The mixture A₅B₃C in a three-dimensional trap, with Gaussian forces

Five bosons A of mass 6, three bosons B of mass 6 and one particle C of mass 1 move in ℝ³, each with p²/2m + ½mx² (ħ = ω = 1). A pair at distance r has V = 0.5 exp(−r²) for AA, V = −1.5 exp(−r²) for AB, V = −0.5 exp(−r²) for AC, V = exp(−r²) for BB and V = −0.5 exp(−r²) for BC. E is the ground-state energy.

Bounds, including those on the pairs' levels, are rounded outwards (lower ones down, upper ones up). The gap and percentages come from the printed numbers.

The total mass is 30 + 18 + 1 = 49. Post's identity makes H − 3/2 a sum of pair terms ½wp² + ½kr² + V, with k = mm′/49 and w = (m + m′)²/(49mm′). Bazley's projection certifies their levels.
pair | number | k | w | √(wk) | first order | level ≥
AA | 10 | 36/49 | 4/49 | 0.244898 | 0.3673 + 0.3248 | 0.6675
AB | 15 | 36/49 | 4/49 | 0.244898 | 0.3673 − 0.9743 | −0.7323
AC | 5 | 6/49 | 1/6 | 0.14286 | 0.2143 − 0.1568 | 0.0128
BB | 3 | 36/49 | 4/49 | 0.244898 | 0.3673 + 0.6495 | 0.9059
BC | 3 | 6/49 | 1/6 | 0.14286 | 0.2143 − 0.1568 | 0.0128
So E ≥ 1.5 + 10 × 0.6675 − 15 × 0.7323 + 5 × 0.0128 + 3 × 0.9059 + 3 × 0.0128 = 0.0106.

The internal kinetic energy of A₅ and B₃ can be reshared, since any normalized mix of pᵢ − P/N, pⱼ − P′/N′ and two species' relative momentum is conjugate to r, with P and P′ their total momenta. A share s from N bosons of total mass M gives like pairs w = 4s/M, and n unlike pairs √w = Σ√(s(N − 1)²/Mn) + √((M + M′)²/49MM′n). A gives 0.106 (was 30/49) to AA, 0.85 (was 18/49) to AB and 0.044 (was 1/49) to AC; B gives 0.937 (was 30/49) to AB, 0.033 (was 18/49) to BB and 0.03 (was 1/49) to BC (0.78 s to optimize).
pair | w, rounded down | √(wk) | first order | level ≥
AA | 0.106 × 2/15 ≥ 0.014133 | 0.101899 | 0.1528 + 0.4115 | 0.5354
AB | [√(0.85 × 8/225) + √(0.937 × 2/135) + √(64/11025)]² ≥ 0.13531 | 0.315296 | 0.4729 − 0.8780 | −0.5331
AC | [√(0.044 × 8/75) + √(961/7350)]² ≥ 0.18498 | 0.1505 | 0.2258 − 0.1502 | 0.0333
BB | 0.033 × 2/9 ≥ 0.0073333 | 0.07340 | 0.1101 + 0.8669 | 0.7856
BC | [√(0.03 × 2/27) + √(361/2646)]² ≥ 0.17347 | 0.1457 | 0.2186 − 0.1543 | 0.0206
Now E ≥ 1.5 + 10 × 0.5354 − 15 × 0.5331 + 5 × 0.0333 + 3 × 0.7856 + 3 × 0.0206 = 1.4426.

From above take exp(−½Σar²), with a = 0.599 for AA, 1.35 for AB, 0.22 for AC, 0.447 for BB and 0.222 for BC. A pair has ⟨r²⟩ = (3/2)R and ⟨exp(−r²)⟩ = (1 + R)^(−3/2), where R is its resistance in a network of conductances a. Modes within A have stiffness 5 × 0.599 + 3 × 1.35 + 1 × 0.22 = 7.265 and within B have stiffness 5 × 1.35 + 3 × 0.447 + 1 × 0.222 = 8.313. Energies are rounded up.
pair | R | (3/4)a(1/m + 1/m′) | (3/4)kR | ⟨V⟩ | all such pairs
AA | 2/7.265 ≈ 0.27529 | 0.14975 | 0.15170 | 0.34719 | 6.48640
AB | (4/5)/7.265 + (2/3)/8.313 + 1/20.665 ≈ 0.238704 | 0.33750 | 0.13154 | −1.08802 | −9.28470
AC | (4/5)/7.265 + 1/1.7448 ≈ 0.68325 | 0.19250 | 0.06275 | −0.22895 | 0.13150
BB | 2/8.313 ≈ 0.240587 | 0.11175 | 0.13257 | 0.72371 | 2.90409
BC | (2/3)/8.313 + 1/1.70933 ≈ 0.66522 | 0.19425 | 0.06110 | −0.23268 | 0.06801
With the centre of mass, E ≤ 1.8053.

So 1.4426 ≤ E ≤ 1.8053. The gap 0.3627 is 1.5% of the trial state's Σ|⟨V⟩| = 23.8, and resharing closed 80% of Post's. Gaussians of the unrounded widths overshoot the reshared levels by totals of 0.0199 for AA, 0.0264 for AB, 0.0178 for AC, 0.2806 for BB and 0.0102 for BC, leaving 0.0078 for the trial state's extra kinetic energy and rounding. Attraction wins, as E is below the free 13.5. Without the trap this state has internal energy −4.079 or less, so some of the atoms bind by themselves.

Changing only AB gives:
V for AB | A's share to AB | Post | reshared | upper
1.5 exp(−r²) | 0.21 | 27.187 | 27.411 | 28.688
−0.75 exp(−r²) | 0.743 | 8.631 | 9.436 | 9.720
−3 exp(−r²) | 0.936 | −18.350 | −15.704 | −15.237